Temple's bound by hand for the lowest S level of charges −3, −1, +6 with masses 4, 1, 36

Particles 1, 2 and 3 have charges −3, −1, +6 and masses 4, 1, 36, and move in continuous space. With ħ = 1,
H = p₁²/8 + p₂²/2 + p₃²/72 − 18/r₁ − 6/r₂ + 3/r₁₂,
where r₁ and r₂ are measured from particle 3 and p₃ = −p₁ − p₂.
The S sector has L = 0 and even parity. Its continuum starts at E∞ = −583.2, the 1s energy of the pair (1, 3), whose reduced mass is 3.6. Enclose its lowest level E₁ with a single exponential, relative to the binding energy B = E∞ − E₁.

Bounds are rounded outwards (lower ones down, upper ones up). Gaps and the final percentages come from the printed numbers.

Removing the recoil. Particle 3's kinetic energy and a share of particle 1's attraction form a hydrogenic problem, so p₃²/72 − 1.8/r₁ ≥ −36 × 1.8²/2. That leaves an atom with a fixed centre:
H ≥ H′ = p₁²/8 + p₂²/2 − 16.2/r₁ − 6/r₂ + 3/r₁₂ − 58.32

The next level. Removing the positive term 3/r₁₂ lowers the first levels to −601.2 (1s1s), −587.7 (1s2s), −585.2 (1s3s) and −584.325 (1s4s). On 1s1s, 1s2s and 1s3s, r₁₂ has the matrix D ≈ [0.25141, −0.092823, −0.040443; −0.092823, 1.0004, −0.30842; −0.040443, −0.30842, 2.2502], and by Cauchy–Schwarz 1/r₁₂ is at least the operator that is D⁻¹ on them and 0 elsewhere (Bazley's projection). Adding 3D⁻¹ to their energies gives [−588.7304, 1.2802, 0.3996; 1.2802, −584.4375, 0.4702; 0.3996, 0.4702, −583.7952], with eigenvalues −589.096, −584.512 and −583.355. 1s4s and the higher states stay put, so, rounding down, E₂ ≥ −584.52. With no level in between, (H − E₁)(H + 584.52) ≥ 0, which is Temple's E₁ ≥ ⟨H⟩ − σ²/(−584.52 − ⟨H⟩) for a state with ⟨H⟩ < −584.52 and variance σ².

An uncorrelated function. Take φ = exp(−64.8r₁ − r₂), with θᵢ the angle at particle i:
Hφ/φ ≈ −583.7139 − 179/(36r₂) + 3/r₁₂ − 1.8 cos θ₃.
Here ⟨1/r₂⟩ = 1, ⟨1/r₁₂⟩ ≈ 0.99954 and ⟨cos θ₃⟩ = 0, so ⟨H⟩ ≈ −583.7139 − 4.9722 + 2.9986 = −585.6875, which rounds up to −585.687. Also ⟨1/r₁₂²⟩ ≈ 1.9935, ⟨1/r₂²⟩ = 2, ⟨1/(r₂r₁₂)⟩ ≈ 1.9546, ⟨cos² θ₃⟩ = 1/3 and ⟨cos θ₃/r₁₂⟩ ≈ 0.014739. The covariances of 1/r₂, 1/r₁₂ and cos θ₃ are
[1.00, 0.955, 0; 0.955, 0.994, 0.0147; 0, 0.0147, 0.333].
Weighted by the coefficients in Hφ/φ, the diagonal gives 24.72 + 8.95 + 1.08 and the cross terms −28.65, so σ² ≈ 6.10. Subtracting 6.10/1.167 gives −590.92 ≤ E₁ ≤ −585.687.

A correlated function. Take φ = exp(−64.8r₁ − 0.8r₂ − 0.1r₁₂):
Hφ/φ ≈ −583.53514 − 233/(45r₂) + 3.125/r₁₂ − 1.62 cos θ₁ − 0.08 cos θ₂ − 1.44 cos θ₃.
Here ⟨1/r₂⟩ ≈ 0.89996, ⟨1/r₁₂⟩ ≈ 0.89970, ⟨cos θ₁⟩ ≈ 0.012341, ⟨cos θ₂⟩ ≈ 0.99963 and ⟨cos θ₃⟩ ≈ 0.0015426, so ⟨H⟩ ≈ −583.53514 − 4.65979 + 2.81156 − 0.01999 − 0.07997 − 0.00222 = −585.48555, which rounds up to −585.485. The covariances of 1/r₂, 1/r₁₂, cos θ₁, cos θ₂ and cos θ₃ are
[0.8096, 0.7772, 0.01199, −0.001789, −2.761e-6; 0.7772, 0.8066, −2.199e-5, −0.001781, 0.01199; 0.01199, −2.199e-5, 0.3333, −2.748e-5, −0.3331; −0.001789, −0.001781, −2.748e-5, 1.941e-5, −2.761e-5; −2.761e-6, 0.01199, −0.3331, −2.761e-5, 0.3333].
Weighted by the coefficients in Hφ/φ, the diagonal gives 21.705 + 7.877 + 0.875 + 0.0000001 + 0.691 and the cross terms −26.612, so σ² ≈ 4.54. Subtracting 4.54/0.965 gives −590.19 ≤ E₁ ≤ −585.485.

For scale, a separate calculation with 111 Hylleraas terms gives −587.6250 ≤ E₁ ≤ −587.6233, whose upper end gives B ≈ 4.42. These are several choices of exp(−αr₁ − βr₂ + γr₁₂), some tuned on a coarse grid:
choice | α, β, γ | E₁ ≤ | σ² | E₁ ≥ | gap/B
hydrogenic | 64.8, 5.8378…, 0 | −583.42 | 292 | none, as ⟨H⟩ > −584.52 | –
tuned for ⟨H⟩ at γ = 0 | 64.8, 3, 0 | −587.609 | 23.22 | −595.13 | 1.7
tuned for Temple at γ = 0 | 64.8, 1, 0 | −585.687 | 6.10 | −590.92 | 1.2
tuned for ⟨H⟩ | 64.8, 2.8, −0.15 | −587.61 | 19.2 | −593.83 | 1.4
tuned for Temple | 64.8, 0.8, −0.1 | −585.485 | 4.54 | −590.19 | 1.1
exact cusps | 64.8, 5.8378…, 2.4 | −586.499 | 805 | −994 | 92

One more term, ψ = (1 + t f) exp(−64.8r₁ − 0.8r₂ − 0.1r₁₂), with t chosen for the lower bound:
f | t | E₁ ≤ | σ² | E₁ ≥ | gap/B
r₂² | −0.022 | −585.635 | 5.00 | −590.12 | 1.0
The table leaves out f = r₁₂, r₁₂², r₁r₂ cos θ₃, (r₁ − r₂)², r₁r₂, r₁, r₂ and (r₁₂ − r₂), each of which removes under 3% of the lower bound's error. For f = r₂², in Lehmann's form, E₁ ≥ −584.52 + ‖(H + 584.52)ψ‖²/⟨ψ|H + 584.52|ψ⟩ ≈ −584.52 − (5.468 + 6.994t + 36.36t²)/(0.9656 + 0.2208t − 17.28t²), which at t = −0.022 is at least −590.12.

Measured from −587.6233, that function's upper bound is 45% of B higher and its lower bound 56% lower, against 310% without repulsion. Bazley's small matrix itself gives E₁ ≥ −589.10, which is 33% lower, and so beats every Temple bound from these one- and two-term functions.